A Robin wall in a quartic potential

(a) A particle on x > 0, with ψ′(0) = −(3/2)ψ(0), has H = −d²/dx² + V with V = 9x⁴ + 2x² + 2x (ħ²/2m = 1). Enclose its lowest energy E₀.
(b) As in (a), with V = 9x⁴ + 2x² + 4x.

Bounds are rounded outwards (lower ones down, upper ones up). Gaps and percentages come from the rounded numbers as printed.

(a) The energy is ∫(ψ′² + Vψ²) − (3/2)ψ(0)². Completing the square with any W gives ∫((ψ′ + Wψ)² + Uψ²), with U = V + W′ − W², plus a boundary term. The boundary term is (W(0) − 3/2)ψ(0)², so W(0) = 3/2 gives E₀ ≥ inf U.

For W = 3/2, U = 9x⁴ + 2x² + 2x − 9/4, and
  U + 9/4 = 9x⁴ + 2x² + 2x ≥ 0
so E₀ ≥ −9/4 = −2.25.

With W = 3/2 + ax, inf U is largest near a = 1.08. For W = 3/2 + x, U = 9x⁴ + 2x² + 2x + 1 − (x² + 3x + 9/4), and
  U + 17/12 = 9x⁴ + x² − x + 1/6 = 9(x² − 1/12)² + (5/2)(x − 1/5)² + 1/240 ≥ 0
so E₀ ≥ −17/12 > −1.417.

With W = 3/2 + ax + bx², inf U is largest near a = 1.10 and b = 1.11. For W = 3/2 + 11x/10 + x², U = 9x⁴ + 2x² + 2x + 2x + 11/10 − (x⁴ + 11x³/5 + 421x²/100 + 33x/10 + 9/4), and
  U + 7/6 = 8x⁴ − 11x³/5 − 221x²/100 + 7x/10 + 1/60 = (x − 5/12)²(8x² + 67x/15 + 12/125) + 41x²/1500 + 49x/10800 ≥ 0
so E₀ ≥ −7/6 > −1.167.

Upper bound. In this form of the energy a trial state needs no condition at 0. Take ψ = (1 + 3x)φ with φ = e^(−4x), so that ψ′/φ = −12x − 1. Averaging over the normalized φ², ⟨xⁿ⁺¹⟩/⟨xⁿ⟩ = (n + 1)/8, so ⟨x⟩ = 1/8, ⟨x²⟩ = 1/32, ⟨x³⟩ = 3/256, ⟨x⁴⟩ = 3/512, ⟨x⁵⟩ = 15/4096 and ⟨x⁶⟩ = 45/16384. Then
  norm = ⟨9x² + 6x + 1⟩ = 9/32 + 3/4 + 1 = 65/32
  kinetic = ⟨144x² + 24x + 1⟩ = 9/2 + 3 + 1 = 17/2
  potential = ⟨81x⁶ + 54x⁵ + 27x⁴ + 30x³ + 14x² + 2x⟩ = 3645/16384 + 405/2048 + 81/512 + 45/128 + 7/16 + 1/4 = 26501/16384
Also ψ(0)²/∫φ² = 8, so E₀ ≤ (17/2 + 26501/16384 − 12)/(65/32) < −0.926.

Take ψ = (1 + 7x/2 + 15x²/2)φ with φ = e^(−5x), so that ψ′/φ = −75x²/2 − 5x/2 − 3/2. Averaging over the normalized φ², ⟨xⁿ⁺¹⟩/⟨xⁿ⟩ = (n + 1)/10, so ⟨x⟩ = 1/10, ⟨x²⟩ = 1/50, ⟨x³⟩ = 3/500, ⟨x⁴⟩ = 3/1250, ⟨x⁵⟩ = 3/2500, ⟨x⁶⟩ = 9/12500, ⟨x⁷⟩ = 63/125000 and ⟨x⁸⟩ = 63/156250. Then
  norm = ⟨225x⁴/4 + 105x³/2 + 109x²/4 + 7x + 1⟩ = 27/200 + 63/200 + 109/200 + 7/10 + 1 = 539/200
  kinetic = ⟨5625x⁴/4 + 375x³/2 + 475x²/4 + 15x/2 + 9/4⟩ = 27/8 + 9/8 + 19/8 + 3/4 + 9/4 = 79/8
  potential = ⟨2025x⁸/4 + 945x⁷/2 + 1431x⁶/4 + 561x⁵/2 + 337x⁴/2 + 137x³/2 + 16x² + 2x⟩ = 5103/25000 + 11907/50000 + 12879/50000 + 1683/5000 + 1011/2500 + 411/1000 + 8/25 + 1/5 = 7412/3125
Also ψ(0)²/∫φ² = 10, so E₀ ≤ (79/8 + 7412/3125 − 15)/(539/200) < −1.021.

So −1.167 ≤ E₀ ≤ −1.021, a gap of 12% of the height above the sum of min V and the bare contact level (1.20). Numerically (uncertified) E₀ ≈ −1.0508. On the same scale the lower bounds −2.250, −1.417 and −1.167 miss it by 100%, 31% and 9.7%, and the upper bounds −0.926 and −1.021 by 10% and 2.5%.

(b) The boundary term is (W(0) − 3/2)ψ(0)², so W(0) = 3/2 gives E₀ ≥ inf U.

For W = 3/2, U = 9x⁴ + 2x² + 4x − 9/4, and
  U + 9/4 = 9x⁴ + 2x² + 4x ≥ 0
so E₀ ≥ −9/4 = −2.25.

With W = 3/2 + ax, inf U is largest near a = 1.51. For W = 3/2 + 3x/2, U = 9x⁴ + 2x² + 4x + 3/2 − (9x²/4 + 9x/2 + 9/4), and
  U + 7/8 = 9x⁴ − x²/4 − x/2 + 1/8 = (x − 1/3)²(9x² + 6x + 1/12) + (8/3)(x − 5/24)² ≥ 0
so E₀ ≥ −7/8 = −0.875.

With W = 3/2 + ax + bx², inf U is largest near a = 1.54 and b = 0.769. For W = 3/2 + 31x/20 + 7x²/10, U = 9x⁴ + 2x² + 4x + 7x/5 + 31/20 − (49x⁴/100 + 217x³/100 + 1801x²/400 + 93x/20 + 9/4), and
  U + 11/15 = x(x − 5/12)²(851x/100 + 2953/600) + (583/4800)(x − 1/2)² + 1469x/86400 + 19/6400 ≥ 0
so E₀ ≥ −11/15 > −0.734.

Upper bound. Take ψ = (1 + 3x)φ with φ = e^(−4x), so that ψ′/φ = −12x − 1. Averaging over the normalized φ², ⟨xⁿ⁺¹⟩/⟨xⁿ⟩ = (n + 1)/8, so ⟨x⟩ = 1/8, ⟨x²⟩ = 1/32, ⟨x³⟩ = 3/256, ⟨x⁴⟩ = 3/512, ⟨x⁵⟩ = 15/4096 and ⟨x⁶⟩ = 45/16384. Then
  norm = ⟨9x² + 6x + 1⟩ = 9/32 + 3/4 + 1 = 65/32
  kinetic = ⟨144x² + 24x + 1⟩ = 9/2 + 3 + 1 = 17/2
  potential = ⟨81x⁶ + 54x⁵ + 27x⁴ + 48x³ + 26x² + 4x⟩ = 3645/16384 + 405/2048 + 81/512 + 9/16 + 13/16 + 1/2 = 40197/16384
Also ψ(0)²/∫φ² = 8, so E₀ ≤ (17/2 + 40197/16384 − 12)/(65/32) = −1319/2560 < −0.515.

So −0.734 ≤ E₀ ≤ −0.515, a gap of 13% of the height above the sum of min V and the bare contact level (1.64). Numerically (uncertified) E₀ ≈ −0.6112. On the same scale the lower bounds −2.250, −0.875 and −0.734 miss it by 100%, 16% and 7.5%, and the upper by 5.9%.